Temple's bound by hand for the lowest S level of charges −3, −1, +9 with masses 3, 2, ∞

Particles 1, 2 and 3 have charges −3, −1, +9 and masses 3, 2, ∞, and move in continuous space. With ħ = 1,
H = p₁²/6 + p₂²/4 − 27/r₁ − 9/r₂ + 3/r₁₂,
where r₁ and r₂ are measured from particle 3.
The S sector has L = 0 and even parity. Its continuum starts at E∞ = −1093.5, the 1s energy of the pair (1, 3). Enclose its lowest level E₁ with a single exponential, relative to the binding energy B = E∞ − E₁.

Bounds are rounded outwards (lower ones down, upper ones up). Gaps and the final percentages come from the printed numbers.

The next level. Removing the positive term 3/r₁₂ lowers the first levels to −1174.5 (1s1s), −1113.75 (1s2s) and −1102.5 (1s3s). On 1s1s and 1s2s, r₁₂ has the matrix D ≈ [0.08595, −0.03051; −0.03051, 0.3340], and by Cauchy–Schwarz 1/r₁₂ is at least the operator that is D⁻¹ on them and 0 elsewhere (Bazley's projection). Adding 3D⁻¹ to their energies gives [−1138.426, 3.295; 3.295, −1104.467], with eigenvalues −1138.74 and −1104.15. 1s3s and the higher states stay put, so, rounding down, E₂ ≥ −1104.2. With no level in between, (H − E₁)(H + 1104.2) ≥ 0, which is Temple's E₁ ≥ ⟨H⟩ − σ²/(−1104.2 − ⟨H⟩) for a state with ⟨H⟩ < −1104.2 and variance σ².

An uncorrelated function. Take φ = exp(−81r₁ − 12r₂), with θᵢ the angle at particle i:
Hφ/φ = −1129.5 − 3/r₂ + 3/r₁₂.
Here ⟨1/r₂⟩ = 12 and ⟨1/r₁₂⟩ ≈ 11.626, so ⟨H⟩ ≈ −1129.500 − 36.000 + 34.878 = −1130.622, which rounds up to −1130.6. Also ⟨1/r₁₂²⟩ ≈ 256.07, ⟨1/r₂²⟩ = 288 and ⟨1/(r₂r₁₂)⟩ = 225504/961. The covariances of 1/r₂ and 1/r₁₂ are
[144.0, 95.14; 95.14, 120.9].
Weighted by the coefficients in Hφ/φ, the diagonal gives 1296.0 + 1088.1 and the cross terms −1712.5, so σ² ≈ 672. Subtracting 672/26.4 gives −1156.1 ≤ E₁ ≤ −1130.6.

A correlated function. Take φ = exp(−81r₁ − 14r₂ + 0.85r₁₂):
Hφ/φ ≈ −1142.801 − 2/r₂ + 55/(24r₁₂) + 22.95 cos θ₁ + 5.95 cos θ₂.
Here ⟨1/r₂⟩ ≈ 13.18, ⟨1/r₁₂⟩ ≈ 12.64, ⟨cos θ₁⟩ ≈ 0.1666 and ⟨cos θ₂⟩ ≈ 0.9637, so ⟨H⟩ ≈ −1142.801 − 26.360 + 28.967 + 3.823 + 5.734 = −1130.637, which rounds up to −1130.6. The covariances of 1/r₂, 1/r₁₂, cos θ₁ and cos θ₂ are
[175.1, 110.0, 1.358, −0.8094; 110.0, 140.2, −0.1211, −0.7007; 1.358, −0.1211, 0.3260, −0.008650; −0.8094, −0.7007, −0.008650, 0.01236].
Weighted by the coefficients in Hφ/φ, the diagonal gives 700.4 + 736.3 + 171.7 + 0.4 and the cross terms −1147.9, so σ² ≈ 461. Subtracting 461/26.4 gives −1148.1 ≤ E₁ ≤ −1130.6.

For scale, a separate calculation with 111 Hylleraas terms gives −1130.8473 ≤ E₁ ≤ −1130.8412, whose upper end gives B ≈ 37.3. These are several choices of exp(−αr₁ − βr₂ + γr₁₂), some tuned on a coarse grid:
choice | α, β, γ | E₁ ≤ | σ² | E₁ ≥ | gap/B
hydrogenic | 81, 18, 0 | −1123.7 | 2180 | −1236 | 3.0
tuned for ⟨H⟩ at γ = 0 | 81, 12.5, 0 | −1130.6 | 675 | −1156.2 | 0.69
tuned for Temple at γ = 0 | 81, 12, 0 | −1130.6 | 672 | −1156.1 | 0.68
tuned for ⟨H⟩ | 81, 13, 0.5 | −1130.7 | 501 | −1149.7 | 0.51
tuned for Temple | 81, 14, 0.85 | −1130.6 | 461 | −1148.1 | 0.47
exact cusps | 81, 18, 3.6 | −1128.1 | 2970 | −1253 | 3.3

One more term, ψ = (1 + t f) exp(−81r₁ − 14r₂ + 0.85r₁₂), with t chosen for the lower bound:
f | t | E₁ ≤ | σ² | E₁ ≥ | gap/B
r₁₂² | −1.5 | −1130.5 | 414 | −1146.3 | 0.42
r₁r₂ cos θ₃ | 4.2 | −1130.6 | 383 | −1145.2 | 0.39
r₂² | 18 | −1128.8 | 389 | −1144.7 | 0.43
The table leaves out f = r₁₂, (r₁ − r₂)², r₁r₂, r₁, r₂ and (r₁₂ − r₂), each of which removes under 3% of the lower bound's error. For f = r₂², in Lehmann's form, E₁ ≥ −1104.2 + ‖(H + 1104.2)ψ‖²/⟨ψ|H + 1104.2|ψ⟩ ≈ −1104.2 − (1159 + 30.26t + 0.4859t²)/(26.44 + 0.9954t + 0.005148t²), which at t = 18 is at least −1144.7.

Measured from −1130.8412, that function's upper bound is 5.5% of B higher and its lower bound 37% lower, against 120% without repulsion. Bazley's small matrix itself gives E₁ ≥ −1138.8, which is 21% lower, and so beats every Temple bound from these one- and two-term functions.